Frustrating spins 1/2 and 1 on a pair of butterflies linked at the bodies

Sites 1, 3, 4, 6, 7, 8 have spin s = 1/2; sites 2, 5 have spin s = 1. H = Σ J Sᵢ·Sⱼ over 12 bonds:
J = 2 on 1–2, 5–6
J = 1 on 1–3, 1–4, 1–5, 2–6, 6–7, 6–8
J = x on 2–3, 2–4, 5–7, 5–8
As x rises from 0, bound the first point x* at which the ground state's total spin changes.

Bounds are rounded outwards (lower ones down, upper ones up), and the intercepts and slopes of the states' lines are rounded up. Percentages come from the printed bounds.

Write H = A + xB. For x ≤ 0, Lieb–Mattis applies to the sublattices {1,6} and {2,3,4,5,7,8}, of spins 2×1/2 = 1 and 2×1 + 4×1/2 = 4, so S = 3. Let E be the lowest energy with S = 3, and F that of the other 5 sectors. Certified diagonalization (<0.1 s) gives, at x = 0:
S | multiplets | energy ≥ | slope ⟨B⟩ ≤
0 | 19 | −4.410 | −0.124
1 | 43 | −4.872 | 0.486
2 | 40 | −5.183 | 1.196
3 | 22 | −5.484 | 1.887
4 | 7 | −1.292 | 1.873
5 | 1 | 3.999 | 2.001

Split B into solvable pieces, with S(…) summing spins:
  S₂·S(3,4) ≥ −1×(1 + 1) = −2; likewise S₅·S(7,8)
So B ≥ −2×2 = −4. By Weyl, F ≥ −5.183 − 4x while E's state at x = 0 gives E ≤ −5.483 + 1.887x, so x* ≥ 0.3/5.887 ≥ 0.0509.

E and F are concave, so they lie above their chords and below their states' lines ⟨A⟩ + x⟨B⟩. The spin holds while one of E's lines is under F's chords, and has changed once one of F's lines is under E's chords. A coarse scan first finds the spin changed at x = 0.5, so start there.
x = 0.5: E ≥ −4.56 with line −5.458 + 1.798x, and F ≥ −5.271 (S = 0) with line −4.132 − 2.276x.
  −5.483 + 1.887x minus F's chord is −0.3 at 0 and 0.7315 at 0.5, so x* ≥ 0.5×0.3/1.0315 ≥ 0.14.
  −4.132 − 2.276x minus E's chord is 1.352 at 0 and −0.71 at 0.5, so x* ≤ 0.5×1.352/2.062 ≤ 0.33.
x = 0.2: E ≥ −5.109 with line −5.48 + 1.86x, and F ≥ −4.979 (S = 2) with line −5.145 + 0.836x.
  [0, 0.2] is safe: at worst, at 0.2, −5.108 < −4.979.
  −5.48 + 1.86x minus F's chord is −0.129 at 0.2 and 0.721 at 0.5, so x* ≥ 0.2 + 0.3×0.129/0.85 ≥ 0.245.
  −4.132 − 2.276x minus E's chord is 0.5218 at 0.2 and −0.71 at 0.5, so x* ≤ 0.2 + 0.3×0.5218/1.2318 ≤ 0.328.
x = 0.35: E ≥ −4.832 with line −5.473 + 1.833x, and F ≥ −4.939 (S = 0) with line −4.189 − 2.139x.
  −5.473 + 1.833x minus F's chord is −0.1274 at 0.2 and 0.10755 at 0.35, so x* ≥ 0.2 + 0.15×0.1274/0.23495 ≥ 0.281.
  −4.189 − 2.139x minus E's chord is 0.4922 at 0.2 and −0.10565 at 0.35, so x* ≤ 0.2 + 0.15×0.4922/0.59785 ≤ 0.324.
x = 0.3: E ≥ −4.924 with line −5.476 + 1.843x, and F ≥ −4.905 (S = 2) with line −5.1 + 0.656x.
  [0.2, 0.3] is safe: at worst, at 0.3, −4.923 < −4.905.
  −5.473 + 1.833x minus F's chord is −0.0181 at 0.3 and 0.10755 at 0.35, so x* ≥ 0.3 + 0.05×0.0181/0.12565 ≥ 0.307.
  −5.1 + 0.656x minus E's chord is 0.0208 at 0.3 and −0.0384 at 0.35, so x* ≤ 0.3 + 0.05×0.0208/0.0592 ≤ 0.318.
x = 0.32: E ≥ −4.887 with line −5.4753 + 1.8389x, and F ≥ −4.8916 (S = 1) with line −4.5468 − 1.0771x.
  −5.4753 + 1.8389x minus F's chord is −0.01863 at 0.3 and 0.004748 at 0.32, so x* ≥ 0.3 + 0.02×0.01863/0.023378 ≥ 0.3159.
  −5.1 + 0.656x minus E's chord is 0.0208 at 0.3 and −0.00308 at 0.32, so x* ≤ 0.3 + 0.02×0.0208/0.02388 ≤ 0.3175.
x = 0.317: E ≥ −4.8925 with line −5.4755 + 1.8395x, and F ≥ −4.8933 (S = 2) with line −5.0917 + 0.6262x.
  −5.4755 + 1.8395x minus F's chord is −0.01865 at 0.3 and 0.0009215 at 0.317, so x* ≥ 0.3 + 0.017×0.01865/0.0195715 ≥ 0.3161.
  −5.0917 + 0.6262x minus E's chord is 0.02016 at 0.3 and −0.0006946 at 0.317, so x* ≤ 0.3 + 0.017×0.02016/0.0208546 ≤ 0.3165.

So 0.3161 ≤ x* ≤ 0.3165. The width is 0.13% of the lower end, and Weyl's bound reached 16% of that end. To first order in x, S = 2 would cross at (−5.183 + 5.484)/(1.887 − 1.196) ≈ 0.436. Classical spins start to cant near 0.333. Further diagonalization finds a ground state with S = 2 at x = 0.318; S = 0 at x = 0.5; S = 1 at x = 1, 1.5, 2, 3, 5 and 10.